The Lipkin–Meshkov–Glick model with 14 fermions: bounds from sums of squares

14 fermions occupy two 14-fold levels a distance 5 apart, in the multiplet of largest quasi-spin. They have the pair-scattering term −(S₊² + S₋²)/2 and an exchange term −0.5 (S_x² + S_y²). On the 15 states of S = 7, with [S_x, S_y] = iS_z,
H = −1.5 S_x² + 0.5 S_y² + 5 S_z.
Bound the lowest eigenvalue E.

Bounds are rounded outwards (lower ones down, upper ones up). Gaps and percentages come from the printed numbers, unless stated otherwise.

A coherent state along the unit vector n has ⟨S_x²⟩ = 45.5 n_x² + 3.5, so ⟨H⟩ = −68.25 n_x² + 22.75 n_y² + 35 n_z − 3.5. At n = (√0.9324, 0, −0.26), E ≤ −76.236. At the unrounded minimum the curvatures of ⟨H⟩/S are 18.22 and 26.00, so harmonic fluctuations would lower its −76.2372 by (√26.00 − √18.22)²/4, to −76.4096 (uncertified). With m the projection on the unrounded best n, the states m = 6 and 5 lie 22.1 and 41.0 above m = 7, and |⟨7|H|5⟩| ≈ 2.86. Mixing m ≥ 5 gives E ≤ −76.4357, m ≥ 3 gives E ≤ −76.4409 and m ≥ −1 gives E ≤ −76.4412.

Berezin–Lieb. H is an integral over coherent-state projectors, which resolve the identity, of a function found by S_x → 8 n_x and S_x² → 8·8.5 n_x² − 4. So E is at least that function's minimum on the sphere. The function is −102 n_x² + 34 n_y² + 40 n_z + 4. Adding 102 (n² − 1) and completing squares, E ≥ 4 − 102 − 20²/102 ≥ −101.922.

Real squares. Adding 1.5 times the Casimir S_x² + S_y² + S_z² = 56 gives H + 84 = 2 S_y² + 1.5 S_z² + 5 S_z. Completing each square, E ≥ −84 − 2.5²/1.5 ≥ −88.167. Equality would need the sharp values S_y = 0 and S_z ≈ −1.67, against ΔS_x ΔS_y ≥ |⟨S_z⟩|/2 ≈ 0.835.

Complex squares are positive too, and bring in the commutators:
A = 0.0005 S_x − 0.03 iS_y, A†A = 0.00000025 S_x² + 0.0009 S_y² + 0.000015 S_z,
B = 1.5005 S_z + 2.485, B†B = 2.25150025 S_z² + 7.457485 S_z + 6.175225.
With 1.5005 times the Casimir,
H + 84.028 = 0.0005 S_x² + 2.0005 S_y² + 1.5005 S_z² + 5 S_z = A†A/0.0005 + B†B/1.5005 + r S_y² − 2.485²/1.5005,
where r = 2.0005 − 0.03²/0.0005 ≈ 0.20 > 0. So E ≥ −84.028 − 2.485²/1.5005 ≥ −88.144.

Diagonalization gives E ≤ −76.442006, which is about 0.205 below the best coherent state's −76.2372. Gaps are shares of that 0.205. The ground state's unrounded moments give ⟨A†A/0.0005⟩ ≈ 5.1, ⟨B†B/1.5005⟩ ≈ 6.0 and ⟨r S_y²⟩ ≈ 0.58. The harmonic estimate is too high by 16%. The best sums of squares of polynomials of degree d in the spin give these bounds, beside the (uncertified) moments of their dual solutions. Each row has its own certificate, which isn't printed, so d = 1 can beat the rounded squares above.
d | operators | E ≥ | gap | ⟨S_x²⟩ | ⟨S_y²⟩ | ⟨S_z²⟩ | ⟨S_z⟩ | time
1 | 4 | −88.140744 | 5707% | 53.25 | 0.01 | 2.74 | −1.66 | 20 ms
2 | 9 | −76.508445 | 32% | 45.75 | 2.71 | 7.54 | −1.85 | 70 ms
3 | 16 | −76.444377 | 1.2% | 45.82 | 2.86 | 7.32 | −1.83 | 0.2 s
4 | 25 | −76.442101 | 0.046% | 45.83 | 2.87 | 7.30 | −1.83 | 0.6 s
exact | – | −76.442007 | – | 45.83 | 2.87 | 7.30 | −1.83 | –

For other spins, with the linear terms multiplied by S/7, the energy, that scale and each method's gap are below. The row S = 7 uses the figures above, and the others unrounded ones.
S | E ≤ | scale | Berezin–Lieb | real squares | d = 1 | d = 2
7/2 | −18.892 | 0.177 | 7637% | 3255% | 3243% | 29%
7 | −76.442 | 0.205 | 12429% | 5720% | 5707% | 32%
14 | −308.161 | 0.378 | 13025% | 6220% | 6213% | 15%
28 | −1237.608 | 0.730 | 13242% | 6446% | 6442% | 6.9%